Lowest level of a ridge on a quantum well with 100 meV barriers

In this cross-section the outer rectangles reach to infinity. The inner column is 4 nm wide, and the inner rows, from the top, 4 and 5 nm high.

  1    2    3
  4   [5]   6
 [7]  [8]  [9]
 10   11   12

Brackets mark the well material, with V = 0 and effective mass m = 0.35. Elsewhere V = 100 meV and m = 0.4. Bound the lowest level E of −∇·c∇ + V in the plane, where c = (38.1/m) meV·nm², and its binding energy below the continuum of the quantum wells. Then bound the probabilities of some well-occupied rectangles.

Bounds, including those on the binding energy and probabilities, are rounded outwards (lower ones down, upper ones up). Gaps, binding energies and the probabilities' ranges come from the printed bounds.

In meV and nm, c = 108.9 in the well and 95.25 outside. Motion along any one column or row costs at least that line's one-dimensional lowest level ε.

line | well widths | ε ≥
column 1, 4, 7, 10 | 5 nm | 20.2
column 2, 5, 8, 11 | 9 nm | 8.4
column 3, 6, 9, 12 | 5 nm | 20.2
row 1, 2, 3 | no well | 100
row 4, 5, 6 | 4 nm | 26.9
row 7, 8, 9 | unbounded | 0
row 10, 11, 12 | no well | 100

The outermost lines put the continuum's edge between 20.2098 and 20.2099. With ε as the potential along the other axis, and the smaller c throughout, the adiabatic bound is E ≥ 16.5 by columns and 14.5 by rows. Hard walls around a 5 nm strip give E ≤ 108.9×π²/25 ≤ 43.0, too high to show binding.

Hersch's method gives each shared border its own number p, and adds p∫ψ² over that border to the energy on one side and −p∫ψ² on the other, which changes nothing in total. Each rectangle then separates into intervals with these Robin coefficients at their ends (c∂ψ/∂n + pψ = 0), and E is at least the lowest rectangle's level. The table gives each interval's two coefficients and its ground state, with rounded constants and coordinates measured within the rectangle, and adds up the exact levels, each rounded down.

rectangle | x ends: ground state | y ends: ground state | level ≥
1 | (open, −76): exp(0.798x) | (−44, open): exp(−0.462y) | 100 − 60.7 − 20.4 = 18.9
2 | (76, 76): sin(0.504x + 0.56) | (−100, open): exp(−1.05y) | 100 + 24.1 − 105.0 = 19.1
3 | (−76, open): exp(−0.798x) | (−44, open): exp(−0.462y) | 100 − 60.7 − 20.4 = 18.9
4 | (open, −48): exp(0.504x) | (−74, 44): cosh(0.778(4−y) + 0.68) | 100 − 24.2 − 57.7 = 18.1
5 | (48, 48): cos(0.411x − 0.82) | (−22, 100): sinh(0.0578(4−y) + 0.063) | 18.3 − 0.4 = 17.9
6 | (−48, open): exp(−0.504x) | (−74, 44): cosh(0.778(4−y) + 0.68) | 100 − 24.2 − 57.7 = 18.1
7 | (open, −12): exp(0.110x) | (88, 74): sin(0.421y + 0.48) | −1.4 + 19.3 = 17.9
8 | (12, 12): cos(0.226x − 0.45) | (90, 22): sin(0.342y + 0.39) | 5.5 + 12.7 = 18.2
9 | (−12, open): exp(−0.110x) | (88, 74): sin(0.421y + 0.48) | −1.4 + 19.3 = 17.9
10 | (open, −8): exp(0.0840x) | (open, −88): exp(0.924y) | 100 − 0.7 − 81.4 = 17.9
11 | (8, 8): cos(0.199x − 0.40) | (open, −90): exp(0.945y) | 100 + 3.7 − 85.1 = 18.6
12 | (−8, open): exp(−0.0840x) | (open, −88): exp(0.924y) | 100 − 0.7 − 81.4 = 17.9

Hence E ≥ 17.9, set by rectangles 5, 7, 9, 10 and 12. Subdividing tightens this. Each row below uses the optimal p on its grid for the lower bound, and Rayleigh–Ritz with piecewise biquadratic functions for the upper one. Those end in exponential tails.

parts per inner side | per open side | numbers p | lower | upper | gap/binding | time
1 | 1 | 17 | 18.10 | 19.53 | 95% | 8 ms
2 | 2 | 82 | 18.54 | 18.79 | 17% | 20 ms
4 | 4 | 356 | 18.649 | 18.707 | 3.8% | 50 ms
8 | 8 | 1480 | 18.683 | 18.698 | 0.99% | 0.2 s
16 | 17 | 6484 | 18.6935 | 18.6970 | 0.23% | 1.2 s

It binds by 1.5128 to 1.5164 meV (the table divides by the first), where the adiabatic bound allows 3.8 and the certificate 2.4.

Add a potential ±v where the ground state has probability P. As a trial state it gives E(±v) ≤ E ± vP, so with E ≤ 18.6970, Hersch's lower bounds on E(+v) and E(−v) confine P.

place | v | E(+v) ≥ | E(−v) ≥ | proved range of P | best trial state
8 | 1 | 18.9732 | 18.3730 | 27.6% to 32.4% | 30.0%
7 | 0.5 | 18.8175 | 18.5329 | 24.1% to 32.9% | 28.4%
5 | 2 | 18.8250 | 18.5269 | 6.4% to 8.6% | 7.4%
the barrier | 5 | 18.9672 | 18.3850 | 5.4% to 6.3% | 5.8%